Temple and Schur bounds for Mn₄ as a triangle with a dangling site

Sites 1, 2 are Mn⁴⁺ (s = 3/2); site 3 is Mn²⁺ (s = 5/2); site 4 is Mn³⁺ (s = 2). H = Σ J Sᵢ·Sⱼ over 4 bonds (model values, cm⁻¹):
J = −20 on 1–2
J = 8 on 1–3, 2–3
J = −4 on 3–4
Bound E(S), the lowest energy of total spin S, and find the ground state's spin.

Bounds are rounded outwards (lower ones down, upper ones up), and the squared elements w and the terms of Schur's sum are rounded up. Errors and differences come from the printed numbers.

With S(…) summing spins, H is H₀ = −20 S₁·S₂ + 8 S(1,2)·S₃ plus V = −4 S₃·S₄. If S(1,2) and S(1,2,3) have spins a and b, H₀ has Kambe's levels ε = −14 a(a+1) + 4 b(b+1) + 40. Also −4 S₃·S₄ ≥ −4×(5/2)×2 = −20.

By Weyl, a sector's nth level is at least its nth ε − 20; ρ is this bound for n = 2. Its first Kambe state has ⟨H⟩ = η ≥ E, where each bond of V adds J × projection factors × the dot product of the groups it joins. V's squared elements w to other states follow from 6j symbols, and only nonzero ones are listed. Temple gives E ≥ η − Σw/(ρ − η) if η < ρ. The Schur complement gives E ≥ L if L < ρ and Σ w/(ε − 20 − L) ≤ η − L.

S = 3/2, 12 multiplets: (a, b) = (3, 1/2) at ε = −125, (3, 3/2) at −113, (3, 5/2) at −93, (3, 7/2) at −65, …
  η = −125 − 4×(−5/3)×(−3/2) = −135, and ρ = −133.
  To (3, 3/2) at −113: w = 4²×10 = 160
  Temple: E ≥ −135 − 160/2 ≥ −215.00, worse than Weyl's −145.
  Schur: L = −146.69 works, as 160/13.69 ≤ 11.688 ≤ 11.69. Weyl's −145 is better.

S = 5/2, 14 multiplets: (a, b) = (3, 1/2) at ε = −125, (3, 3/2) at −113, (3, 5/2) at −93, (3, 7/2) at −65, …
  η = −125 − 4×(−5/3) = −355/3, between −118.334 and −118.333, and ρ = −133.
  To (3, 3/2) at −113: w = 4²×140/9 < 248.9
  Temple fails, as η ≥ ρ.
  Schur: L = −143.07 works, as 248.9/10.07 ≤ 24.717 ≤ 24.736.

S = 7/2, 13 multiplets: (a, b) = (3, 3/2) at ε = −113, (3, 5/2) at −93, (3, 7/2) at −65, (2, 3/2) at −29, …
  η = −113 − 4×(1/15)×3 = −113.8, and ρ = −113.
  To (3, 5/2) at −93: w = 4²×324/25 = 207.36
  Temple: E ≥ −113.8 − 207.36/0.8 ≥ −373.00, worse than Weyl's −133.
  Schur: L = −127.81 works, as 207.36/14.81 ≤ 14.002 ≤ 14.01.

S = 1/2, 7 multiplets: (a, b) = (3, 3/2) at ε = −113, (3, 5/2) at −93, (2, 3/2) at −29, (2, 5/2) at −9, …
  η = −113 − 4×(1/15)×(−9/2) = −111.8, and ρ = −113.
  To (3, 5/2) at −93: w = 4²×54/25 = 34.56
  Temple fails, as η ≥ ρ.
  Schur: L = −118.31 works, as 34.56/5.31 ≤ 6.509 ≤ 6.51.

Diagonalization certifies −141.0176 ≤ E(3/2) ≤ −141.0175. Errors from that upper end, relative to η − E ≈ −135 + 141.0175 = 6.0175, with Schur and Ritz keeping the lowest Kambe states exactly:
  Weyl: ≥ −145 (66%)
  Temple: ≥ −215.00 (1229%)
  1 state: ≥ −146.69 (94%), ≤ −135 (100%)
  2 states: ≥ −141.42 (6.7%), ≤ −140.62 (6.6%)
  3 states: ≥ −141.0206 (0.052%), ≤ −141.0126 (0.081%)
Second-order perturbation theory, −135 − 160/12 ≈ −148.33, is too low by 122% of η − E.

For other spins Weyl gives E(9/2) ≥ −113 from (3, 5/2), E(11/2) ≥ −85 from (3, 7/2), E(13/2) ≥ −49 from (3, 9/2), and no less for the rest. That leaves S = 3/2 and 5/2 open. With every sector diagonalized, E(3/2) ≤ −141.0175 and any other spin has E ≥ −133.797, so 3/2 is lowest, by at least 7.2205 cm⁻¹.